Relaxation rate of a birth–death process with saturable gain

A count n = 0, 1, 2, … rises by one at rate b(n) = 16(n + 1)/(n + 2) (saturable gain) and falls by one at rate d(n) = 3n + 0.1n(n − 1) (decay + pairwise competition). Bound the generator's gap Δ, with no cut-off on n.

Bounds are rounded outwards (lower ones down, upper ones up), and the constant B in Hardy's inequality is rounded up. Percentages come from the printed bounds.

For any observable f, the differences f(n+1) − f(n) decay under a tridiagonal matrix whose row n is −d(n), a(n) = b(n) + d(n+1), −b(n+1). Constants drop out, so its lowest level is Δ. A positive trial vector with successive ratios v(n) gives Chen's Barta-type bound Δ ≥ inf κ(n), κ = a(n) − d(n)/v(n−1) − b(n+1)v(n).
With v = 1, κ = (n³ + 20n² + 81n + 10)/[5(n + 2)(n + 3)], and runs 1/3, 28/15, 2.6, 46/15, 3.42, 26/7, …. Its least value is at n = 0, so Δ ≥ 1/3.

From π(n+1)/π(n) = b(n)/d(n+1), the equilibrium π runs 0.034, 0.090, 0.155, 0.194, 0.188, 0.147, 0.096, 0.053, 0.026, 0.011, 0.0040, …, with median 4. Hardy's inequality gives Δ ≥ 1/(4B), where B is the largest product of a tail's probability and the resistance Σ1/(πb) between it and the median. From the unrounded π, the largest on each side are 0.279 × 0.941 for n ≤ 2 and 0.192 × 0.894 for n ≥ 6. So Δ ≥ 1/(4 × 0.263) ≥ 0.950.

To force κ ≥ x, take p(n) = b(n+1)v(n) from the pivots p(n) = a(n) − x − b(n)d(n)/p(n−1):
n | b | d | a | p at x = 3.04, rounded down | at 3.05, up
0 | 8 | 0 | 11 | 7.96 | 7.95
1 | 32/3 | 3 | 253/15 | 9.806 | 9.792
2 | 12 | 6.2 | 21.6 | 10.97 | 10.96
3 | 12.8 | 9.6 | 26 | 11.75 | 11.74
4 | 40/3 | 13.2 | 91/3 | 12.31 | 12.3
5 | 96/7 | 17 | 243/7 | 12.73 | 12.71
6 | 14 | 21 | 39.2 | 13.06 | 13.02
7 | 128/9 | 25.2 | 1972/45 | 13.33 | 13.25
8 | 14.4 | 29.6 | 48.6 | 13.58 | 13.39
9 | 160/11 | 34.2 | 589/11 | 13.87 | 13.35
10 | 44/3 | 39 | 176/3 | 14.38 | 12.78
11 | 192/13 | 44 | 4158/65 | 15.73 | 10.08
12 | 104/7 | 49.2 | 2431/35 | – | −6.109
As p(11) ≥ b(12), continue with v = 1. Then κ(12 + j) − 3.04 ≥ (5j³ + 204j² + 2761j + 11990)/[25(j + 14)(j + 15)] ≥ 0, so Δ ≥ 3.04. The pivot −6.109 shows that a finite block has a level at or below 3.05, so Δ ≤ 3.05.

The same two tests, with x optimized:
pivots kept | tail v | Δ ≥ | Δ ≤ | width over the best upper bound | seconds
2 | 1 | 1.49 | 7.57 | 200% | 0.1
5 | 1 | 2.73 | 4.18 | 48% | 0.1
7 | 1 | 2.969 | 3.42 | 15% | 0.1
9 | 1 | 3.032 | 3.129 | 3.2% | 0.1
11 | 1 | 3.0436 | 3.057 | 0.44% | 0.1
14 | 1 | 3.04491 | 3.04521 | 0.0099% | 0.1
16 | 1 | 3.04493 | 3.04496 | <0.001% | 0.1

So 3.04493 ≤ Δ ≤ 3.04496, a width of under 0.001% of the upper bound. Hardy reaches 31% of that bound, and v = 1 reaches 11%. The test function n has ⟨b⟩/Var n ≈ 12.8/4.06, about 1.04 times that bound (uncertified).